The P–P π bond order in diphosphorus from energy bounds alone

Diphosphorus, P₂, has a bond of 1.89 Å along z. Ĥ is the Coulomb Hamiltonian of 10 electrons (20 more are frozen) in 8 orbitals: 4σg² 4σu² 5σg² 2πu⁴ of Hartree–Fock (RHF) in cc-pVTZ, and the 3 virtual combinations closest to the STO-3G space. Its rounded integrals define a finite-basis problem, not the continuum one. Energies are in mEh, with totals counted from E(RHF) = −681.490 Eh. The Fock levels are 4σg −901, 4σu −605, 5σg −406, 2πu −370, 2πg 123 and 5σu 475. Percentages are uncertified weights of vectors in excitations i → a of the RHF determinant (only the largest are listed).

ψ is the lowest of 176 ¹Ag states (in D₂h), and A is the P–P π bond order, ½(u†v + v†u) summed over spin, for their atomic p_x orbitals u and v. Operators are projected on these states. Atomic orbitals are the valence STO-3G functions, projected on the active orbitals and Löwdin-orthogonalized. Enclose ⟨A⟩ in ψ from the concavity of the lowest energy of Ĥ + λA, using a sharp floor under the second level and these trial states, found anew at each λ in fixed orbitals: Ritz vectors in the Hartree–Fock determinant's Krylov spaces. Bounds are rounded outwards. Widths are taken from the printed bounds; other table entries, intermediate steps and diagnostics use unrounded values.

As exceptions, the worked example's bounds on ⟨A⟩, its δ, each λ* and ratios quoted in the text come from the printed numbers. The Ritz bound U is rounded up, and Temple's L down.

The RHF value is 1. A's spectrum lies between A₋ = −1 and A₊ = 1. With ψ as a trial state, the lowest ¹Ag level of Ĥ + λ(A − 1) obeys E₀(λ) ≤ E₀(0) + λ(⟨A⟩ − 1). So ⟨A⟩ is enclosed by a Ritz bound U ≥ E₀(0) and Temple's L = E − σ²/(β − E) ≤ E₀(±λ), where E and σ are a trial state's mean energy and spread. β is the second level (at λ = 0, 96% 2πu² → 2πg²) rounded down, and is proved by an untimed Cholesky factorization after lifting the lowest state. λ is in mEh.

Krylov 6 (6 functions) has U = −86.769. At λ = 50, L = −90.5893 − 14.296²/(240 + 90.5893) ≈ −91.208, so ⟨A⟩ ≥ 1 + (−91.208 + 86.769)/50 ≈ 0.911. At λ = −50, L = −83.6614 − 9.8632²/(339 + 83.6614) ≈ −83.892, so ⟨A⟩ ≤ 1 + (−86.769 + 83.892)/50 ≈ 0.943.
λ | E | σ | β | L | ⟨A⟩
−200 | −76.848 | 9.47 | 393 | −77.039 | ≤ 0.952
−100 | −81.051 | 9.41 | 367 | −81.249 | ≤ 0.945
−50 | −83.661 | 9.86 | 339 | −83.892 | ≤ 0.943
−20 | −85.456 | 10.5 | 315 | −85.733 | ≤ 0.949
−10 | −86.100 | 10.8 | 305 | −86.401 | ≤ 0.964
0 | −86.770 | 11.2 | 296 | −87.099 | –
10 | −87.468 | 11.7 | 286 | −87.832 | ≥ 0.893
20 | −88.196 | 12.2 | 275 | −88.605 | ≥ 0.908
50 | −90.589 | 14.3 | 240 | −91.208 | ≥ 0.911
100 | −95.515 | 20.4 | 172 | −97.067 | ≥ 0.897
200 | −113.241 | 54.3 | 14 | −136.377 | ≥ 0.751

Summed over excited states, the uncertified curvature −E₀″(0) is χ = 2×0.101²/383 (96% 2πu² → 2πg²) + 2×0.151²/505 (82% 2πu² → 2πg²) + 2×0.141²/680 (58% 2πu² → 2πg²) + 2×0.106²/1023 (36% 5σg 2πu → 2πg 5σu) + … ≈ 0.000302. If the uncertainty δ = U − L(0) = 0.330 and χ stayed constant, ±λ would give a width of 2δ/λ + χλ, which is least, 0.028, at λ* = √(0.660/0.000302) ≈ 47. Of the actual 0.032, rounding aside, about 50% comes from curvature, 33% from the errors of L and the rest from the error of U. Upper bounds E cannot replace L: doing so at λ = ±5 would claim [0.93094, 0.93233], and miss the true 0.93046.

For each trial space, trying round λ in a range set by λ*, the excitation gap and A's spread, and with the width in units of 0.0695, the distance from RHF's 1.0000 to the uncertified true 0.9305:
trial | dimension | ms each | δ | λ* | best λ tried | lower | upper | width
RHF | 1 | <0.1 | 340 | 1500 | 100, −2000 | A₋ | A₊ | 29
Krylov 2 | 2 | 0.1 | 48 | 560 | 100, −1000 | 0.13 | A₊ | 13
Krylov 4 | 4 | 0.2 | 3.5 | 150 | 100, −200 | 0.83 | 0.97 | 2.0
Krylov 6 | 6 | 0.2 | 0.33 | 47 | ±50 | 0.911 | 0.943 | 0.46
Krylov 8 | 8 | 0.3 | 0.036 | 15 | ±20 | 0.9249 | 0.9349 | 0.14
Krylov 12 | 12 | 0.4 | 4.8×10⁻⁵ | 0.56 | ±0.5 | 0.93029 | 0.93064 | 0.0050

From Krylov 6 to Krylov 12, δ shrinks 6900-fold and the width 91-fold. The RHF value, 1.00000, is first excluded by Krylov 4, and Krylov 12 proves that correlation in this space lowers ⟨A⟩ by 0.06936 to 0.06971. The largest changes of occupation from RHF are 4σu −0.013, 5σg −0.020, 2πu −0.132, 2πg +0.147 and 5σu +0.027 (uncertified).

Varying P–P, with new orbitals but λ kept near its best value above, Krylov 12 gives:
P–P | RHF value | β − U | δ | λ | lower | upper
1.60 Å | 1 | 551 | 3.7×10⁻⁶ | ±0.2 | 0.957758 | 0.957824
1.89 Å | 1 | 383 | 4.8×10⁻⁵ | ±0.5 | 0.93029 | 0.93064
2.20 Å | 1 | 262 | 0.00039 | ±1 | 0.8857 | 0.8873
2.60 Å | 1 | 170 | 0.0097 | ±2 | 0.793 | 0.807
3.00 Å | 1 | 127 | 0.078 | ±2 | 0.634 | 0.719

So ⟨A⟩ falls at each step from 1.60 Å to 3.00 Å.